Quantum Max Cut on an open chain of 16, with weights

On 16 qubits, hᵢⱼ = (1 − SWAPᵢⱼ)/2 projects on a singlet. Bound the top eigenvalue λ of Σ w hᵢⱼ over the 15 edges:
w = 3 on 6–7, 10–11
w = 2 on 1–2, 3–4, 4–5, 5–6, 7–8, 9–10, 11–12, 12–13, 13–14, 15–16
w = 1 on 2–3, 8–9, 14–15

Bounds are rounded outwards (lower ones down, upper ones up). Percentages come from the printed bounds, and the share of λ that the matching achieves is rounded down.

Any state's score bounds λ from below. A maximum cut, {1,3,5,7,9,11,13,15} | {2,4,6,8,10,12,14,16}, takes every edge, and scores 29/2 as a product state. Singlets on the matching 1–2, 3–4, 5–6, 7–8, 9–10, 11–12, 13–14, 15–16 leave 1/4 on the other edges, and score 16 + 13/4 = 19.25.

From above, a star of d edges has Σh ≤ (d+1)/2, so the positive parts of 2⟨h⟩ − 1 form a fractional matching. Its dual, yᵢ + yⱼ ≥ w with y = 2 on {1,7,11,13,15} and 1 on {3,4,5,6,9,10} (0 elsewhere), gives λ ≤ (29 + 16)/2 = 22.5.

Squares of Hermitian operators are nonnegative, and expand by h² = h and {hᵢⱼ, hᵢₖ} = (hᵢⱼ + hᵢₖ − hⱼₖ)/2. Images are under (1 16)(2 15)(3 14)(4 13)(5 12)(6 11)(7 10)(8 9).
  (6 − 5h₁,₂ − 2h₂,₃)² = 36 − 30h₁,₂ − 15h₂,₃ − 5h₁,₃, weight 20, 2 images
  (3 − 2(h₃,₄ + h₄,₅))² = 9 − 6(h₃,₄ + h₄,₅) − 2h₃,₅, weight 100, 2 images
  (7 − 5h₅,₆ − 4h₆,₇)² = 49 − 35h₅,₆ − 30h₆,₇ − 10h₅,₇, weight 17, 2 images
  (7 − 4h₆,₇ − 5h₇,₈)² = 49 − 30h₆,₇ − 35h₇,₈ − 10h₆,₈, weight 13, 2 images
  (3 − 2(h₇,₈ + h₈,₉))² = 9 − 6(h₇,₈ + h₈,₉) − 2h₇,₉, weight 24, 2 images
The weighted sum is ≥ 0, with constant 2×20×36 + 2×100×9 + 2×17×49 + 2×13×49 + 2×24×9 = 6612. Dropping non-edges, each coefficient of −h should reach 300w:
  1–2, 15–16: 20×30 = 600
  2–3, 14–15: 20×15 = 300
  3–4, 13–14: 100×6 = 600
  4–5, 12–13: 100×6 = 600
  5–6, 11–12: 17×35 = 595, short by 5 each
  6–7, 10–11: 17×30 + 13×30 = 900
  7–8, 9–10: 13×35 + 24×6 = 599, short by 1 each
  8–9: 2×24×6 = 288, short by 12
Since h ≤ 1, λ ≤ (6612 + 24)/300 = 22.12.

Diagonalization certifies 21.1553 ≤ λ ≤ 21.1554. Measured from the lower end, the stars are 6.4% off and these squares 4.6%. At level k of a hierarchy, a semidefinite program finds the best sum of squares of degree-k polynomials in Paulis or swaps:
  Pauli level 1 (64 moments): λ ≤ 29.0001, 37% off
  swap level 1 (2836 moments, 6 s): λ ≤ 21.2920, 0.65% off
  Pauli level 2 (2836 moments, 10 s): λ ≤ 21.1585, 0.015% off

Uncertified ⟨h⟩ at swap level 1 (in brackets, the top eigenstate), for one edge of each symmetry class: 0.97 (0.98) on 1–2, 0.42 (0.38) on 2–3, 0.84 (0.87) on 3–4, 0.62 (0.58) on 4–5, 0.72 (0.73) on 5–6, 0.71 (0.70) on 6–7, 0.75 (0.77) on 7–8, 0.59 (0.48) on 8–9. The relaxation puts 12.008 on the 36 pairs within {1…9}, where a total spin ≥ 1/2 allows (9 − 1)(9 + 3)/8 = 12. That constraint with its symmetry images gains almost nothing.

By the printed squares alone, the matching achieves 19.25/22.12 ≥ 87.0% of λ.